An off-centre donor in a parabolic dot and a magnetic field

The confinement has ω_x = 0.25, ω_y = 0.25 and ω_z = 0.25, and B = 1 lies along z. In effective atomic units and without spin, H = ½(p + A)² + 0.03125x² + 0.03125y² + 0.03125(z − 3)² − 1/r, with A = (−½y, ½x, 0). Enclose E, the lowest level with L_z = m = −1, in the 3D continuum.

Bounds, including intermediate ones, are rounded outwards (lower ones down, upper ones up). Gaps and percentages come from the printed numbers.

In this sector H = H₀ − 1/r with H₀ = ½p² + (5/32)ρ² + 0.03125z² − 0.1875z − 7/32, where ρ² = x² + y². Its transverse frequency is 0.5590. Its spectrum in the sector starts at E₀ = 2·0.5590 + 0.5·0.25 − 0.5 ≈ 0.7430.

Dropping the harmonic terms leaves the Coulomb level n = 2, so E ≥ −1/8 − 0.5. By the diamagnetic inequality, 0.405(p + A)² − 1/r ≥ −0.5/0.81. The rest of H is at least 0.2486, so E ≥ −0.3687. The tangent (5/32)ρ² ≥ 0.4841 − 0.375/ρ² turns |m| = 1 into 0.5 and n into 1.5, so dropping the well in z, E ≥ −0.2382. Giving 0.195p² to the attraction puts its level n = 2 at −0.125/0.39. Then H₀ − 0.195p² starts at 1.2430·√0.61 − 0.5 ≥ 0.4708. Together, E ≥ 0.1502. From above, the trial function r e^(−λr) with nℓ = 2p has ⟨H⟩ = 0.5λ² − 0.5λ − 7/32 + (63/64)/λ², and λ = 1.3 gives E ≤ 0.5588.

To prove E ≥ ε, show that H − ε has no negative eigenvalue. For a share t of the kinetic energy, write H − ε = [t(p² + λ²)/2 − 1/r] + W. The bracket is diagonal in the Sturmians, which are Coulomb functions with the common exponent λ and ⟨1/r⟩ = 1. Its entries are tλn − 1, with n = radial nodes + ℓ + 1, so only the first few are negative. If W ≥ 0, then W ≥ WP(PWP)⁻¹PW for any projector P (Aronszajn), and with P on a few Sturmians that leaves a finite matrix. For one function φ, with w = ⟨s, Wφ⟩ on each Sturmian s, the determinant changes sign, so that one negative eigenvalue is lifted, if ⟨φ, Wφ⟩ + Σw²/(tλn − 1) < 0. Sturmians left out of a table have w = 0.

Take t = 0.26, λ = 1.5 and ε = 0.268. Then H₀ − 0.13p² starts at 1.24303·√0.74 − 0.5 ≥ 0.56929. That is at least ε + tλ²/2 = 0.5605, so W ≥ 0. For the single Sturmian φ with nℓ = 2p,
  Wφ = [2.22/r − 1.61175 + (5/32)ρ² + 0.03125z² − 0.1875z]φ.
The table has each operator's element between s and φ at λ = 1. By scaling, w is their sum with the weights −1.61175/1.5 = −1.0745, 0.15625/1.5³ ≈ 0.046296, 0.03125/1.5³ ≈ 0.0092593 and −0.1875/1.5² ≈ −0.083333, plus 2.22 for s = φ.
s (nℓ) | overlap | ρ² | z² | z | w | tλn − 1 | w²/(tλn − 1)
2p | 2 | 12 | 3 | 0 | 0.6543 | −0.22 | −1.946
3p | −1 | −18 | −9/2 | 0 | 0.1995 | 0.17 | 0.2341
3d | 0 | 0 | 0 | 3 | −0.2500 | 0.17 | 0.3676
4p | 0 | 18√10/5 | 9√10/10 | 0 | 0.5534 | 0.56 | 0.5469
4d | 0 | 0 | 0 | −√6/2 | 0.1021 | 0.56 | 0.01862
4f | 0 | −8√15/5 | 8√15/5 | 0 | −0.2295 | 0.56 | 0.09405
5p | 0 | −6√5/5 | −3√5/10 | 0 | −0.1304 | 0.95 | 0.01790
5f | 0 | 2√30/5 | −2√30/5 | 0 | 0.08114 | 0.95 | 0.006930
The last column and ⟨φ, Wφ⟩ = 0.6543 add up to −0.0056 < 0. That lifts the bracket's only negative entry, so E ≥ 0.268.

A mixture φ = Σ c·s does better, at t = 0.23, λ = 1.5 and ε = 0.304. Then H₀ − 0.115p² starts at 1.24303·√0.77 − 0.5 ≥ 0.59075. That covers ε + tλ²/2 = 0.56275. With ⟨X⟩ for ⟨s, Xφ⟩ at λ = 1.5,
  w = ⟨s, Wφ⟩ = 1.155·n·c − 1.64775⟨1⟩ + 0.15625⟨ρ²⟩ + 0.03125⟨z²⟩ − 0.1875⟨z⟩.
s (nℓ) | c | ⟨1⟩ | ⟨ρ²⟩ | ⟨z²⟩ | ⟨z⟩ | w | tλn − 1 | w²/(tλn − 1)
2p | 20 | 28.667 | 78.529 | 21.927 | 5.3333 | 10.919 | −0.31 | −384.60
3p | −3 | −17.2251 | −111.012 | −33.4908 | −8.00000 | 1.0954 | 0.035 | 34.283
3d | 4 | 8.000000 | 28.44444 | 21.33333 | 32.89097 | −0.37795 | 0.035 | 4.0813
4p | −2 | −2.171056 | 41.14106 | 17.54301 | 5.059644 | 0.36518 | 0.38 | 0.351
4d | 0 | −3.2660 | −34.837 | −26.128 | −14.162 | 1.7771 | 0.38 | 8.3107
4f | 1 | 2.6667 | −24.658 | 51.324 | 11.016 | −4.0885 | 0.38 | 43.989
5p | 0 | 2.8284 | 35.008 | 3.6199 | −1.1926 | 1.1462 | 0.725 | 1.81
5d | 0 | 0 | 18.621 | 13.966 | −4.1588 | 4.1257 | 0.725 | 23.478
5f | 0 | −0.942809 | −11.0505 | −17.2338 | −3.89492 | 0.018614 | 0.725 | 4.78e-4
5g | 0 | 0 | −19.005 | 19.005 | 4.6004 | −3.2382 | 0.725 | 14.463
6p | 0 | 0 | −35.152 | −6.8484 | 0 | −5.7065 | 1.07 | 30.434
6d | 0 | 0 | −3.8010 | −2.8508 | 2.7872 | −1.2056 | 1.07 | 1.36
6f | 0 | 0 | 20.3985 | −7.06519 | 0 | 2.9665 | 1.07 | 8.2244
6g | 0 | 0 | 6.0100 | −6.0100 | −1.4548 | 1.0240 | 1.07 | 0.980
6h | 0 | 0 | −9.5026 | 9.5026 | 0 | −1.1878 | 1.07 | 1.32
7p | 0 | 0 | 8.6593 | 1.8581 | 0 | 1.4111 | 1.415 | 1.41
7f | 0 | 0 | −6.0686 | 3.6343 | 0 | −0.83465 | 1.415 | 0.492
7h | 0 | 0 | 2.7432 | −2.7432 | 0 | 0.34290 | 1.415 | 0.0831
Here Σ cw = 208.8 and the last column sums to −209.5. Their total is negative, so E ≥ 0.304.

Now P takes all Sturmians with n ≤ N. The upper bound is Rayleigh–Ritz's in the same shells, with its own λ, and both are checked in interval arithmetic.
N | functions | λ | t | lower | upper | gap/binding | seconds, given λ
2 | 1 | 1.5 | 0.26 | 0.268 | 0.56 | 0.74 | 0.01
3 | 3 | 2 | 0.166 | 0.299 | 0.47 | 0.44 | 0.01
4 | 6 | 1.6 | 0.214 | 0.327 | 0.404 | 0.20 | 0.01
6 | 15 | 1.6 | 0.205 | 0.3444 | 0.364 | 0.050 | 0.02
8 | 28 | 2 | 0.1484 | 0.35014 | 0.3534 | 0.0083 | 0.02
11 | 55 | 2.5 | 0.1041 | 0.351011 | 0.35121 | 5.1e-4 | 0.04
15 | 105 | 2.5 | 0.1041 | 0.3510703 | 0.3510764 | 1.6e-5 | 0.09
21 | 210 | 3 | 0.07634 | 0.351074693 | 0.351074713 | 5.1e-8 | 0.3
With E₀ ≈ 0.7430339887, the binding energy obeys 0.391959275 ≤ E₀ − E ≤ 0.391959296, and relative gaps use its lower end. The earlier lower bounds fall short of the best upper one by 249% (free atom), 184% (diamagnetic inequality), 150% (tangent), 51% (shared kinetic energy), 21% (one-function projection) and 12% (mixture). For a host like ZnO (mass 0.27, permittivity 8) the energy unit is 115 meV, so this level lies about 45.1 meV below E₀ at 268 T.

Keeping only the lowest angular momenta, at N = 15 and the same λ, with t searched afresh:
max ℓ | its weight in ψ at N = 21 (uncertified) | lower | upper
1 | 0.6439 | 0.23 | 0.49
2 | 0.1984 | 0.309 | 0.431
3 | 0.0993 | 0.338 | 0.388
4 | 0.0368 | 0.3461 | 0.370
5 | 0.0141 | 0.3496 | 0.3595

The best Ritz function's moments (uncertified), with the first trial's in brackets, are ⟨1/r⟩ ≈ 0.491 (0.650), ⟨ρ²⟩ ≈ 3.13 (3.55), ⟨z²⟩ ≈ 3.87 (0.888) and ⟨z⟩ ≈ 1.44 (0).

Varying B:
B | E₀ | binding at least | at most
0.35 | 0.5603 | 0.31971 | 0.31972
0.7 | 0.6352 | 0.35790 | 0.35791
1 | 0.7430 | 0.39195 | 0.39196
1.4 | 0.9116 | 0.43504 | 0.43506

The sector's lowest level of H + gz is concave in g, and its slope is the mean ⟨z⟩. So the chords between lower bounds at ±g and E ≤ 0.351074713 enclose that mean.
g | lower at g | lower at −g | mean ≥ | ≤
0.06 | 0.417286133 | 0.235824320 | 1.10 | 1.93
0.006 | 0.359480403 | 0.342192572 | 1.400 | 1.481
0.0006 | 0.351936271 | 0.350208351 | 1.4359 | 1.4440